Cutting a C₂₂H₁₂ dianion with one pentagon, four hexagons and one heptagon into fragments: lower bounds in the Hubbard model

The neutral parent is C₂₂H₁₂, with the SMILES C1=CC2=CC=C3C=CC4=CC=CC5=CC6=CC(=C1)C2=C6C3=C45. Its 22 carbons, numbered in that order, have one π orbital each, and the 27 bonds are 1–2–…–18, 19–20–21–22, 1–18, 3–19, 6–21, 9–22, 13–22, 15–20 and 17–19. The Hamiltonian is H = −t Σ hᵢⱼ + U Σ nᵢ↑nᵢ↓, where hᵢⱼ = Σσ (c†ᵢσ cⱼσ + h.c.) hops along a bond. Here t = 1 and U = 6, so energies are in units of t.

We bound E₀, the lowest energy of this finite lattice model with 24 π electrons, using interacting pieces of at most seven atoms.

Bounds are rounded outwards (lower ones down, upper ones up). Gaps and percentages come from the printed numbers.

From above, the best determinant found, which breaks spin symmetry with |n↑ − n↓| up to 0.89, gives 1.403 and a matrix-product state of bond dimension 300 gives E₀ ≤ −2.131, with a hopping energy of −21.8. For a lower bound, put xᵢ = nᵢ − 1 and qᵢ = xᵢ²/2. Since Σxᵢ = 2, the on-site terms equal 6Σqᵢ + 6, and any multiple μ(Σxᵢ − 2) can be subtracted. If H is cut into pieces, E₀ is at least the sum of their lowest eigenvalues, each taken over all electron numbers N and spins S (Anderson's bound).

Start with the stars (an atom and its neighbours). Each term is shared equally among those of the 22 pieces that contain it. Here μ = 1.8, which leaves a constant of 9.6. Like pieces share a row.

piece | how many | N, S | energy ≥
−0.5(h₁₂ + h₂₃) + 2(q₁ + q₂) + 1.5q₃ − 0.6(x₁ + x₂) − 0.45x₃ | 8 | 3, 1/2 | −0.652
−0.5(h₁₂ + h₁,₁₈) + 2(q₁ + q₂ + q₁₈) − 0.6(x₁ + x₂ + x₁₈) | 2 | 3, 1/2 | −0.619
−0.5(h₂₃ + h₃₄ + h₃,₁₉) + 2(q₂ + q₄) + 1.5(q₃ + q₁₉) − 0.6(x₂ + x₄) − 0.45(x₃ + x₁₉) | 6 | 4, 1 | −0.911
−0.5(h₃,₁₉ + h₁₇,₁₉ + h₁₉,₂₀) + 1.5(q₃ + q₁₇ + q₁₉ + q₂₀) − 0.45(x₃ + x₁₇ + x₁₉ + x₂₀) | 4 | 4, 1 | −0.970
−0.5(h₁₃,₁₄ + h₁₄,₁₅) + 1.5(q₁₃ + q₁₅) + 2q₁₄ − 0.45(x₁₃ + x₁₅) − 0.6x₁₄ | 2 | 4, 0 | −0.695

So E₀ ≥ 9.6 − 8×0.652 − 2×0.619 − 6×0.911 − 4×0.970 − 2×0.695 = −7.590. The pieces' ground states disagree: ⟨h₁₃,₁₄⟩ is 0.91 in {12, 13, 14, 22} but 1.24 in {13, 14, 15} (the trial state has 0.93), and ⟨q₁₃⟩ is 0.067 in {9, 13, 21, 22} but 0.215 in {13, 14, 15} (the trial state has 0.116). Moving a little of a term to the piece where it contributes the higher energy raises the sum.

The next table tunes the shares, then adds a free-electron piece that spans the whole graph (its minimum is −Σ|one-electron levels|), and then lets overlapping pieces trade terms Sᵢ·Sⱼ, xᵢxⱼ and longer hops that cancel in the sum. Each entry has its own tuned μ.

pieces | how many | atoms in each | equal | tuned | free piece | trades | gap/hopping energy | seconds
bonds | 27 | 2 | −18.63 | −18.38 | −13.04 | −13.04 | 50% | 7.3
stars | 22 | 3–4 | −7.56 | −5.86 | −5.86 | −5.79 | 17% | 14
connected triples | 42 | 3 | −10.04 | −9.00 | −8.70 | −8.07 | 27% | 32
pentagons, hexagons and heptagons | 6 | 5–7 | −5.37 | −5.15 | −5.15 | −5.14 | 14% | 120
bonds with all their neighbours | 27 | 4–6 | −7.07 | −4.79 | −4.79 | −4.42 | 11% | 200

For the bonds with all their neighbours, the three steps remove 46%, 0% and 7% of the equal shares' gap. The bonds with all their neighbours end above the pentagons, hexagons and heptagons, although the latter have up to seven atoms.

Here is a whole certificate on the pentagons, hexagons and heptagons, with the shares from the column “tuned” rounded. Here μ = 1.7, which leaves a constant of 9.4. A piece's slack is its mean in the trial state less its bound.

piece | copies | N, S | energy ≥ | slack
−(h₁₂ + h₁,₁₈ + h₂₃ + h₁₇,₁₈) − 0.5h₃,₁₉ − 0.6h₁₇,₁₉ + 6(q₁ + q₂ + q₁₈) + 3q₃ + 3.2q₁₇ + 1.8q₁₉ − 1.7(x₁ + x₂ + x₁₈) − 0.8x₃ − 1.2x₁₇ − 0.6x₁₉ | 1 | 7, 1/2 | −2.695 | 0.383
−(h₃₄ + h₄₅ + h₅₆) − 0.5(h₃,₁₉ + h₆,₂₁ + h₂₀,₂₁) − 0.8h₁₉,₂₀ + 3(q₃ + q₆) + 6(q₄ + q₅) + 2.9q₁₉ + 2.8q₂₀ + 1.7q₂₁ − 0.9(x₃ + x₂₀) − 1.7(x₄ + x₅) − 0.8x₆ − x₁₉ − 0.2x₂₁ | 1 | 7, 1/2 | −2.871 | 0.828
−(h₆₇ + h₇₈ + h₈₉) − 0.5(h₆,₂₁ + h₂₁,₂₂) − 0.6h₉,₂₂ + 3(q₆ + q₉) + 6(q₇ + q₈) + 1.9q₂₁ + 2.3q₂₂ − 0.9x₆ − 1.7(x₇ + x₈) − x₉ − 0.7(x₂₁ + x₂₂) | 1 | 6, 0 | −2.535 | 0.486
−(h₉,₁₀ + h₁₀,₁₁ + h₁₁,₁₂ + h₁₂,₁₃) − 0.4(h₉,₂₂ + h₁₃,₂₂) + 3q₉ + 6(q₁₀ + q₁₁ + q₁₂) + 2.8q₁₃ + 1.5q₂₂ − 0.7x₉ − 1.7(x₁₀ + x₁₁ + x₁₂) − 0.9x₁₃ − 0.4x₂₂ | 1 | 6, 0 | −2.490 | 0.456
−(h₁₃,₁₄ + h₁₄,₁₅) − 0.6h₁₃,₂₂ − 0.7h₁₅,₂₀ − 0.5(h₂₀,₂₁ + h₂₁,₂₂) + 3.2q₁₃ + 6q₁₄ + 3.1q₁₅ + 2.1q₂₀ + 2.4q₂₁ + 2.2q₂₂ − 0.8(x₁₃ + x₂₀ + x₂₁) − 1.7x₁₄ − 1.2x₁₅ − 0.6x₂₂ | 1 | 7, 1/2 | −2.498 | 0.604
−(h₁₅,₁₆ + h₁₆,₁₇) − 0.3h₁₅,₂₀ − 0.4h₁₇,₁₉ − 0.2h₁₉,₂₀ + 2.9q₁₅ + 6q₁₆ + 2.8q₁₇ + 1.3q₁₉ + 1.1q₂₀ − 0.5(x₁₅ + x₁₇) − 1.7x₁₆ − 0.1x₁₉ | 1 | 5, 1/2 | −1.560 | 0.360

So E₀ ≥ 9.4 − 2.695 − 2.871 − 2.535 − 2.490 − 2.498 − 1.560 = −5.249. The slacks add up to 3.117, which is this certificate's gap up to rounding, and 27% of that lies in the piece on {3, 4, 5, 6, 19, 20, 21}. The best entry in the table of all the cuts gives −4.42 ≤ E₀ ≤ −2.131.